# A lower bound from local energies: one C–C π bond and one C–O π bond of acrylic acid

Acrylic acid (C₃H₄O₂, SMILES C=CC(=O)O, with its heavy atoms numbered from the left). Bond lengths in Å: C1–C2 1.33; C3–O4 1.20. We keep 4 electrons in 4 atom-centred combinations of RHF/6-31G* orbitals, and freeze the other 34. They are 1 = p(C1), 2 = p(C2), 3 = p(C3), 4 = p(O4). Only the Coulomb integrals (pp|qq) are kept, and the mean field of the others is included in h. Off-diagonal elements of h that are smaller than 30 millihartree are dropped.

H = Σ h_pq E_pq + ½ Σ (pq|rs) (E_pq E_rs − δ_qr E_ps), where E_pq = a†_p↑ a_q↑ + a†_p↓ a_q↓. It is defined by these rounded integrals, in units of 10 millihartree, with h_pq = h_qp and (pq|rs) = (qp|rs) = (rs|pq). Any others are zero.
h11 = −106, h22 = −121, h33 = −122, h44 = −151, h12 = −15, h23 = −12, h34 = −18
(11|11) = 61, (11|22) = 34, (11|33) = 20, (11|44) = 18, (22|22) = 62, (22|33) = 31, (22|44) = 21, (33|33) = 64, (33|44) = 38, (44|44) = 80

Proved bounds are rounded outwards, and the gaps between them come from the printed numbers. Means, estimates and other approximate numbers below are rounded one at a time, so a list of them can miss its exact total in the last digit, and one that shows as zero may just be small. The bounds and gains that are used to compare choices come from unrounded coefficients, so a proof with rounded ones can differ from them. Choices that are combined are tuned again together, so their gains do not simply add.

The aim is to bound the lowest energy E with two up and two down electrons from below, using only a guess at the sizes of the ground state's amplitudes.

## A trial state

For an upper bound use a Gutzwiller state ψ. Start from the determinant with these molecular orbitals, given as unnormalized combinations of orbitals 1 to 4:
two electrons in each of (−1, 0, 4, 10) and (5, 4, 1, 0)
Expand it in occupations of the original orbitals, and multiply each term by g_p for every doubly occupied p, with g = (0.5, 0.9, 0.9, 0.5).
Let z1 be the number of electrons in orbital 1 minus one, m1 its up electrons minus its down electrons, and so on. Summing exactly over the determinants of ψ gives, after rounding,
⟨z⟩ ≈ (−0.05, 0.01, −0.35, 0.38)
⟨z²⟩ ≈ (0.31, 0.33, 0.45, 0.45)
The off-diagonal elements of h contribute −63.27 to its energy and the rest of H −325.70, both rounded up, so E ≤ −388.97.

## One square for each pair of determinants

Choose any positive number u_I for each determinant I. If H connects I and J by the element t, take the vector v = u_J |I⟩ ± u_I |J⟩, with the sign of t. The nonnegative operator |t| v v†/(u_I u_J) has that same element, and has |t| u_J/u_I and |t| u_I/u_J on its diagonal. Subtracting one of these for every such pair leaves a diagonal operator, with the values
e_I = H_II − Σ_J |H_IJ| u_J/u_I, summed over J ≠ I.
So E is at least the lowest of these local energies, which is Barta's inequality. The off-diagonal elements of H are the h_pq, for an electron that moves between p and q. Measure the local energies from −338, the lowest H_II, and write a determinant by what each orbital holds.

Taking every u = 1 gives Gershgorin's bound.

The lowest local energies are those of these determinants, and of any with the same sum:
|↑↓↑↓⟩: 0 − 2·18 − 2·15 − 2·12 = −90
|↑↓02⟩: 1 − 2·18 − 2·15 − 12 = −77
|0202⟩: 20 − 2·18 − 2·15 − 2·12 = −70
So E ≥ −338 − 90 = −428. The mean local energy, weighted by u², is about −20.25.
That mean is the energy of u itself when the signs are ignored, so no choice of u can give a bound above it.

## Improving the guess

Raising u for a determinant raises its own local energy and lowers its neighbours'. So u should grow where the local energy is lowest. Take u to be a product of factors g^f, like a Jastrow factor, where each f is a simple function of the occupations. These are the families to try:
- each orbital's charge: z1, z2, z3, z4
- Gutzwiller factors: z1², z2², z3², z4²
- spins across the strong hops: m1 m2, m2 m3, m3 m4
- charges across the strong hops: z1 z2, z2 z3, z3 z4
- both ends of a strong hop charged: z1² z2², z2² z3², z3² z4²
- other pairs of charges: z1 z3, z1 z4, z2 z4
A family is promising if it accounts for much of the variation in the local energy. So each round shows the share of its variance, weighted by u², that a least-squares fit gains from the family. But the bound depends only on the lowest local energies, so a family helps only if it tells those determinants from their neighbours. The last column is the lowest local energy with that family added, when all the g are tuned to make it highest (computed, not proved). We take the best by that column, for up to four rounds. After each choice we tune the g with a preference for values near 1, round them, and then adjust them in steps of 0.01 to raise the bound. That preference, as well as the rounding, can leave the bound below the value in the table.

## Round 1

| family | share of the variance | lowest local energy |
| --- | --- | --- |
| each orbital's charge | 26% | −90.0 |
| Gutzwiller factors | 29% | −80.6 |
| spins across the strong hops | 26% | −75.3 |
| charges across the strong hops | 21% | −80.8 |
| both ends of a strong hop charged | 10% | −81.3 |
| other pairs of charges | 58% | −90.0 |

Take spins across the strong hops. Tuning, rounding and adjusting the g gives
u = 0.95^(m1 m2) · 0.86^(m2 m3)

The lowest local energies are those of these determinants, and of any with the same sum, where the ratios are shown rounded:
|↑↓↑↓⟩: 0 − 54·0.817 − 36·0.860 ≈ −75.08
|↑↓02⟩: 1 − 42·0.950 − 18·1.163 − 18·0.860 ≈ −75.31
|0202⟩: 20 − 36·1.0000 − 30·1.0526 − 24·1.1628 ≈ −75.49
So E ≥ −338 − 75.49 = −413.49. The mean local energy, weighted by u², is about −20.92.

## Round 2

| family | share of the variance | lowest local energy |
| --- | --- | --- |
| each orbital's charge | 27% | −62.2 |
| Gutzwiller factors | 20% | −69.1 |
| charges across the strong hops | 18% | −61.5 |
| both ends of a strong hop charged | 4% | −62.8 |
| other pairs of charges | 47% | −60.9 |

Take other pairs of charges. Tuning, rounding and adjusting the g gives
u = 0.65^(m1 m2) · 0.89^(m2 m3) · 0.95^(m3 m4) · 1.8^(z1 z3) · 2.78^(z1 z4) · 1.79^(z2 z4)

The lowest local energies are those of these determinants, and of any with the same sum, where the ratios are shown rounded:
|↑↓↑↓⟩: 0 − 36·0.8455 − 30·0.5785 − 24·0.5496 ≈ −60.98
|↑↓02⟩: 1 − 18·1.18273 − 18·0.93684 − 15·0.75335 − 15·0.56083 − 12·0.36313 ≈ −61.22
|0↑↓2⟩: 22 − 12·2.8676 − 18·1.3746 − 15·1.3822 − 12·0.2762 ≈ −61.20
So E ≥ −338 − 61.23 = −399.23. The mean local energy, weighted by u², is about −39.99.

## Round 3

| family | share of the variance | lowest local energy |
| --- | --- | --- |
| each orbital's charge | 59% | −53.0 |
| Gutzwiller factors | 6% | −58.2 |
| charges across the strong hops | 6% | −58.2 |
| both ends of a strong hop charged | 3% | −59.2 |

Take each orbital's charge. Tuning, rounding and adjusting the g gives
u = 0.65^(m1 m2) · 0.9^(m2 m3) · 0.68^(m3 m4) · 1.59^(z1 z3) · 2.6^(z1 z4) · 1.87^(z2 z4) · 0.92^(z1) · 0.96^(z2) · 0.81^(z3) · 1.4^(z4)

The lowest local energies are those of these determinants, and of any with the same sum, where the ratios are shown rounded:
|↑↓02⟩: 1 − 18·0.945 − 18·0.766 − 15·0.776 − 15·0.545 − 12·0.293 ≈ −53.13
|20↑↓⟩: 28 − 15·1.7837 − 15·1.4448 − 18·1.0277 − 18·0.4499 − 12·0.5069 ≈ −53.11
|0220⟩: 102 − 36·2.9067 − 30·1.6860 ≈ −53.22
So E ≥ −338 − 53.23 = −391.23. The mean local energy, weighted by u², is about −49.49.

## Round 4

| family | share of the variance | lowest local energy |
| --- | --- | --- |
| Gutzwiller factors | 31% | −51.7 |
| charges across the strong hops | 31% | −51.7 |
| both ends of a strong hop charged | 19% | −52.7 |

Take Gutzwiller factors. Tuning, rounding and adjusting the g gives
u = 0.59^(m1 m2) · 0.94^(m2 m3) · 0.6^(m3 m4) · 2.05^(z1 z3) · 3.67^(z1 z4) · 2.03^(z2 z4) · 0.85^(z1) · 0.9^(z2) · 0.86^(z3) · 1.51^(z4) · 1.24^(z1²) · 0.89^(z2²) · 0.9^(z3²) · 1.28^(z4²)

The lowest local energies are those of these determinants, and of any with the same sum, where the ratios are shown rounded:
|↑↓↑↓⟩: 0 − 18·1.1408 − 15·0.6481 − 15·0.5781 − 18·0.3700 − 12·0.2789 − 12·0.2547 ≈ −51.99
|20↑↓⟩: 28 − 15·1.730 − 15·1.529 − 18·1.070 − 18·0.446 − 12·0.310 ≈ −51.89
|2002⟩: 37 − 30·1.8439 − 36·0.9343 ≈ −51.95
So E ≥ −338 − 52 = −390. The mean local energy, weighted by u², is about −50.98.

## Where the slack is

The bound is about 1.03 below the upper bound. In ψ the squares account for 0.37 of that, and local energies above the lowest for 0.65. Rounding accounts for the remaining 0.01. A perfect u would make all the local energies equal, and give about −389.18 (computed, not proved), which is the lowest energy if every off-diagonal element of H is made negative. That is E itself, to these digits, so the fermions' signs cost nothing here.

## Result

So −390.00 ≤ E ≤ −388.97 is proved for this Hamiltonian. The window is 1.03 wide (about 10 millihartree). Diagonalizing in floating point gives E ≈ −389.18, which isn't part of the proof.

# The same method for 6 electrons in 6 orbitals of the molecule B=CC=N

The molecule C₂H₄BN (SMILES B=CC=N, with its heavy atoms numbered from the left). It lies in the xy plane. Bond lengths in Å: B–C2 1.39; C3–N 1.26. We keep 6 electrons in 6 atom-centred combinations of RHF/6-31G orbitals, and freeze the other 22. They are 1 = sp(N), 2 = pz(C3), 3 = pz(N), 4 = pz(B), 5 = pz(C2), 6 = p(B). Only the Coulomb integrals (pp|qq) and the larger exchange integrals (pq|pq) are kept, and the mean field of the others is included in h. Off-diagonal elements of h that are smaller than 30 millihartree are dropped.

H = Σ h_pq E_pq + ½ Σ (pq|rs) (E_pq E_rs − δ_qr E_ps), where E_pq = a†_p↑ a_q↑ + a†_p↓ a_q↓. It is defined by these rounded integrals, in units of 5 millihartree, with h_pq = h_qp and (pq|rs) = (qp|rs) = (rs|pq). Any others are zero.
h11 = −511, h22 = −379, h33 = −483, h44 = −230, h55 = −319, h66 = −231, h23 = −33, h25 = −25, h45 = −27
(11|11) = 150, (11|22) = 64, (11|33) = 126, (11|44) = 26, (11|55) = 38, (11|66) = 27, (22|22) = 127, (22|33) = 71, (22|44) = 39, (22|55) = 63, (22|66) = 40, (33|33) = 144, (33|44) = 27, (33|55) = 41, (33|66) = 28, (44|44) = 98, (44|55) = 61, (44|66) = 88, (55|55) = 126, (55|66) = 61, (66|66) = 97
(13|13) = 15, (46|46) = 5

The aim is to bound the lowest energy E with three up and three down electrons from below, using only a guess at the sizes of the ground state's amplitudes.

## A trial state

For an upper bound use a Gutzwiller state ψ. Start from the determinant with these molecular orbitals, given as unnormalized combinations of orbitals 1 to 6:
two electrons in each of (1, 0, 0, 0, 0, 0), (0, 11, 20, −3, 1, 0) and (0, 5, −1, 20, 19, 0)
Expand it in occupations of the original orbitals, and multiply each term by g_p for every doubly occupied p, with g = (1, 0.95, 0.45, 0.5, 0.85, 1).
Summing exactly over the determinants of ψ gives, after rounding,
⟨z⟩ ≈ (1.00, −0.11, 0.13, −0.11, 0.09, −1.00)
⟨z²⟩ ≈ (1.00, 0.35, 0.32, 0.32, 0.34, 1.00)
The off-diagonal elements of h contribute −119.703 to its energy and the rest of H −1452.487, both rounded up, so E ≤ −1572.19.

## One square for each pair of determinants

The off-diagonal elements of H are the h_pq, for an electron that moves between p and q, and the exchange integrals (pq|pq), for two opposite spins that change places or a pair that moves. Measure the local energies from −1488, the lowest H_II, and write a determinant by what each orbital holds.

Taking every u = 1 gives Gershgorin's bound.

The lowest local energies are those of these determinants, and of any with the same sum:
|2↑↓↑↓0⟩: 0 − 2·33 − 2·27 − 2·25 = −170
|2↑↓↓↑0⟩: 0 − 2·33 − 2·27 = −120
|2↑↓0↓↑⟩: 3 − 2·33 − 2·25 − 27 = −140
So E ≥ −1488 − 170 = −1658. The mean local energy, weighted by u², is about 123.30.

## Improving the guess

Take u to be a product of factors g^f, like a Jastrow factor, where each f is a simple function of the occupations. These are the families to try:
- each orbital's charge: z1, z2, z3, z4, z5, z6
- Gutzwiller factors: z1², z2², z3², z4², z5², z6²
- spins across the strong hops: m2 m3, m2 m5, m4 m5
- charges across the strong hops: z2 z3, z2 z5, z4 z5
- both ends of a strong hop charged: z2² z3², z2² z5², z4² z5²
- other pairs of charges: z1 z2, z1 z3, z2 z6, z3 z5, z4 z6, z5 z6
- other coupled spins: m1 m3, m4 m6
The last column is the lowest local energy with that family added, when all the g are tuned to make it highest (computed, not proved).

## Round 1

| family | share of the variance | lowest local energy |
| --- | --- | --- |
| each orbital's charge | 77% | −170.0 |
| Gutzwiller factors | 7% | −137.8 |
| spins across the strong hops | 3% | −123.1 |
| charges across the strong hops | 2% | −146.5 |
| both ends of a strong hop charged | 2% | −146.5 |
| other pairs of charges | 10% | −170.0 |
| other coupled spins | 0% | −170.0 |

Take spins across the strong hops. Tuning, rounding and adjusting the g gives
u = 0.89^(m2 m3) · 0.86^(m2 m5) · 0.86^(m4 m5)

The lowest local energies are those of these determinants, and of any with the same sum, where the ratios are shown rounded:
|2↑↓↑↓0⟩: 0 − 66·0.76540 − 54·0.73960 − 50·0.65824 ≈ −123.37
|2↑↓↓↑0⟩: 0 − 66·1.0349 − 54·1.0000 ≈ −122.30
|202020⟩: 72 − 104·1.1628 − 66·1.1236 ≈ −123.09
So E ≥ −1488 − 123.37 = −1611.37. The mean local energy, weighted by u², is about 117.29.

## Round 2

| family | share of the variance | lowest local energy |
| --- | --- | --- |
| each orbital's charge | 78% | −109.1 |
| Gutzwiller factors | 5% | −115.4 |
| charges across the strong hops | 3% | −103.5 |
| both ends of a strong hop charged | 1% | −105.2 |
| other pairs of charges | 10% | −96.1 |
| other coupled spins | 0% | −123.1 |

Take other pairs of charges. Tuning, rounding and adjusting the g gives
u = 0.69^(m2 m3) · 0.88^(m2 m5) · 0.71^(m4 m5) · 0.96^(z1 z2) · 1.05^(z2 z6) · 1.2^(z3 z5) · 1.03^(z4 z6) · 0.91^(z5 z6)

The lowest local energies are those of these determinants, and of any with the same sum, where the ratios are shown rounded:
|202↑↓0⟩: 44 − 33·1.506 − 33·1.166 − 27·0.964 − 27·0.523 − 25·0.492 ≈ −96.63
|↑0202↓⟩: 94 − 66·1.2077 − 54·1.1737 − 50·0.9470 ≈ −96.44
|220020⟩: 133 − 66·1.9022 − 54·1.4932 − 15·1.5625 ≈ −96.62
So E ≥ −1488 − 96.63 = −1584.63. The mean local energy, weighted by u², is about 109.49.

## Round 3

| family | share of the variance | lowest local energy |
| --- | --- | --- |
| each orbital's charge | 82% | −94.1 |
| Gutzwiller factors | 6% | −95.3 |
| charges across the strong hops | 3% | −94.4 |
| both ends of a strong hop charged | 0% | −94.9 |
| other coupled spins | 0% | −96.1 |

Take each orbital's charge. Tuning, rounding and adjusting the g gives
u = 0.68^(m2 m3) · 0.88^(m2 m5) · 0.7^(m4 m5) · 1.21^(z1 z2) · 1.21^(z1 z3) · 1.18^(z2 z6) · 1.22^(z3 z5) · 1.13^(z4 z6) · 1.09^(z5 z6) · 1.42^(z1) · 0.87^(z2) · 0.85^(z3) · 1.09^(z5) · 0.87^(z6)

The lowest local energies are those of these determinants, and of any with the same sum, where the ratios are shown rounded:
|2↑↓↓↑0⟩: 0 − 33·0.891 − 27·0.899 − 33·0.670 − 27·0.704 ≈ −94.79
|202020⟩: 72 − 66·1.0456 − 54·1.0362 − 50·0.8310 ≈ −94.51
|022200⟩: 221 − 50·2.2752 − 54·1.9694 − 15·6.0818 − 5·0.8871 ≈ −94.77
So E ≥ −1488 − 94.8 = −1582.8. The mean local energy, weighted by u², is about 54.97.

## Round 4

| family | share of the variance | lowest local energy |
| --- | --- | --- |
| Gutzwiller factors | 6% | −93.1 |
| charges across the strong hops | 3% | −92.2 |
| both ends of a strong hop charged | 0% | −93.3 |
| other coupled spins | 0% | −94.1 |

Take charges across the strong hops. Tuning, rounding and adjusting the g gives
u = 0.76^(m2 m3) · 0.91^(m2 m5) · 0.56^(m4 m5) · 1.04^(z1 z2) · 1.06^(z1 z3) · 1.19^(z2 z6) · 1.4^(z3 z5) · 1.31^(z4 z6) · 1.26^(z5 z6) · 1.71^(z1) · 0.91^(z2) · 0.87^(z3) · 0.89^(z4) · 0.99^(z5) · 0.84^(z6) · 1.12^(z2 z3) · 1.16^(z2 z5) · 0.79^(z4 z5)

The lowest local energies are those of these determinants, and of any with the same sum, where the ratios are shown rounded:
|2↑↓↑↓0⟩: 0 − 33·0.7160 − 27·0.7460 − 33·0.5325 − 27·0.5578 − 25·0.3379 − 25·0.3299 ≈ −93.10
|20↑02↓⟩: 65 − 54·1.471 − 25·1.267 − 33·0.850 − 25·0.732 ≈ −92.46
|202020⟩: 72 − 66·1.0530 − 54·1.0107 − 50·0.8154 ≈ −92.85
So E ≥ −1488 − 93.1 = −1581.1. The mean local energy, weighted by u², is about 21.38.

## Where the slack is

The bound is about 8.91 below the upper bound. In ψ the squares account for 3.56 of that, and local energies above the lowest for 5.35. A perfect u would give about −1572.68 (computed, not proved), which is the lowest energy if every off-diagonal element of H is made negative. That is E itself, to these digits, so the fermions' signs cost nothing here.

## Result

So −1581.10 ≤ E ≤ −1572.19 is proved for this Hamiltonian. The window is 8.91 wide (about 45 millihartree). Diagonalizing in floating point gives E ≈ −1572.68, which isn't part of the proof.